A moment bootstrap for the ionic t–V model on the simple cubic lattice at n = 1/2

Spinless fermions move on an infinite three-dimensional lattice with sites A and B in each cell. Each cell's bonds, with the far end's cell offset in brackets, are A–B, B–A(1,0,0), B–A(0,1,0), B–A(0,0,1), B–A(0,1,1), A–B(1,−1,−1). Each site has six bonds.

  H = Σ_bonds [−t T_ij + V q_i q_j] + Σ_sites ε q_i,

with T_ij = c†_i c_j + h.c. and q_i = n_i − ½. Here t = 1 and V = 2; ε = −0.25 on A; ε = 0.25 on B. There are n = 1/2 fermions per site, or 1 per cell, and e is the ground-state energy per site. Which families of operators raise the lower bound on e most?

Bounds on e are rounded outwards (lower ones down, upper ones up). Gaps and percentages come from the rounded bounds.

For any operators O_a, the matrix ⟨O_a† O_b⟩ is positive semidefinite. The expectation values (moments) of a ground state averaged over the symmetries of H, particle–hole included, obey this. So the least energy of all symmetric moments that do, and that have the given density, is a lower bound, which a sum of squares certifies. Sites are named by position, so B100 is site B of cell (1,0,0). The equations of motion
  [c(A111), H] = −[c(B011) + c(B100) + c(B101) + c(B110) + c(B111) + c(B200)] − 0.25 c(A111) + 2 [q(B011) + q(B100) + q(B101) + q(B110) + q(B111) + q(B200)] c(A111),
  [c(B100), H] = −[c(A011) + c(A100) + c(A101) + c(A110) + c(A111) + c(A200)] + 0.25 c(B100) + 2 [q(A011) + q(A100) + q(A101) + q(A110) + q(A111) + q(A200)] c(B100)
suggest which O to try.

Positive density matrices on single bonds, kept throughout, give e ≥ −4.5027. At that optimum the amplitudes g = ⟨c†_i c_j⟩ around site A have Σg² = 6 × 0.49957² ≈ 1.497, above Pauli's limit ⟨n⟩(1 − ⟨n⟩) = 0.521 × 0.479 ≈ 0.250. Operators are taken from windows: those of radius 0 to 2, counted in bonds, around the sites A011 B011 A012 B100 B101 A111 hold 6, 26 and 68 sites. Taking as O every c_i and c†_i in the largest window gives −2.5783. With windows of radius 0, 1 and 2 this bound is −3.0065, −2.6349 and −2.5783.

Upper bounds come from trial states. Uncorrelated sites, filled at random so as to minimize just the on-site terms, have energy −1.625. A Hartree–Fock state with about equal densities on equivalent sites gives e ≤ −1.8867. Separate rods holding 13/18 of the bonds, in matrix-product states of bond dimension 20, give e ≤ −1.7929. A gap is the distance from a lower bound to −1.8867, relative to the energy −1.625 + 1.8867 = 0.2617 gained over the uncorrelated sites.

Each round now tries every remaining family and keeps the best. One-site operators fill the window of radius 2, and the others that of radius 1, which has 44 bonds. Here a pair i, j is a bond; a triple i, j, k is any three connected sites; l is two bonds from i. Adjoints are included. The 7-site ρ is the density matrix of the sites A011 B011 A012 B100 A101 B101 A111. A ground state also has ⟨[H, O]⟩ = 0, which is tried for number-conserving O of low degree whose equation needs no new moments. Trials above a size limit were skipped. Each entry is the rise of the rounded lower bound, in percent of the distance 0.6916 from −2.5783 to the upper bound, and 0 stands for anything under 0.05.
family | new moments at first | round 1 | round 2 | round 3
{n_i, c†_i c_j} | 99 | 50.9 | 0.8 | kept
c_i c_j | 26 | 0.2 | 0 | 0
q_i c_j | 126 | 96.9 | kept | kept
c_i c_j c_k | 218 | 0 | 0 | 0.1
c†_i c_l | 154 | 0 | 0 | not tried
c_i c_l | 78 | 0 | 0 | 0
7-site ρ | 181 | 57.1 | 0.5 | 0.4
⟨[H, O]⟩ = 0 | 0 | no equations | 0.1 | 0.1
Most of what 7-site ρ offered in round 1 is also supplied by q_i c_j. Most of what {n_i, c†_i c_j} offered in round 1 is also supplied by q_i c_j.

In the ladder each row adds to those above it. The last columns are some uncertified means at one optimum. Sums and limits use their unrounded values.
added | moments | largest matrix | seconds for this solve alone | lower bound | gap | q_i on A | q_i on B | T_ij | q_i q_j | Σg² | Pauli's limit
bonds only | 3 | 2 | <0.1 | −4.5027 | 1000% | 0.021 | −0.021 | 0.999 | −0.250 | 1.497 | 0.250
c_i | 27 | 68 | <0.1 | −2.5783 | 264% | 0.070 | −0.070 | 0.354 | −0.250 | 0.187 | 0.245
q_i c_j | 153 | 156 | 1 | −1.9082 | 8.2% | 0.407 | −0.407 | 0.181 | −0.210 | 0.049 | 0.085
{n_i, c†_i c_j} | 246 | 157 | 2 | −1.9026 | 6.1% | 0.429 | −0.429 | 0.176 | −0.211 | 0.046 | 0.066
7-site ρ | 407 | 157 | 2 | −1.8998 | 5.0% | 0.427 | −0.427 | 0.176 | −0.211 | 0.046 | 0.067
all the others at once | 991 | 337 | 21 | −1.8986 | 4.5% | 0.432 | −0.432 | 0.173 | −0.212 | 0.045 | 0.064

From the bound −1.8998 after round 3, leaving out c_i costs 0.1214; q_i c_j costs 0.1077; {n_i, c†_i c_j} costs 0.0051; 7-site ρ costs 0.0028.

The gap 0.0119 of the best bound splits among the terms of H by the difference of their uncertified means:
term | coefficient per site | mean in the bound | in the best trial state | part of the gap
q_i on A | −0.125 | 0.43169 | 0.45542 | −0.00297
q_i on B | 0.125 | −0.43169 | −0.45542 | −0.00297
T_ij | −3 | 0.17276 | 0.16289 | 0.02961
q_i q_j | 6 | −0.21205 | −0.21404 | −0.01194
These approximate parts add up to 0.01173.

Result: −1.8986 ≤ e ≤ −1.8867, a gap of 4.5%.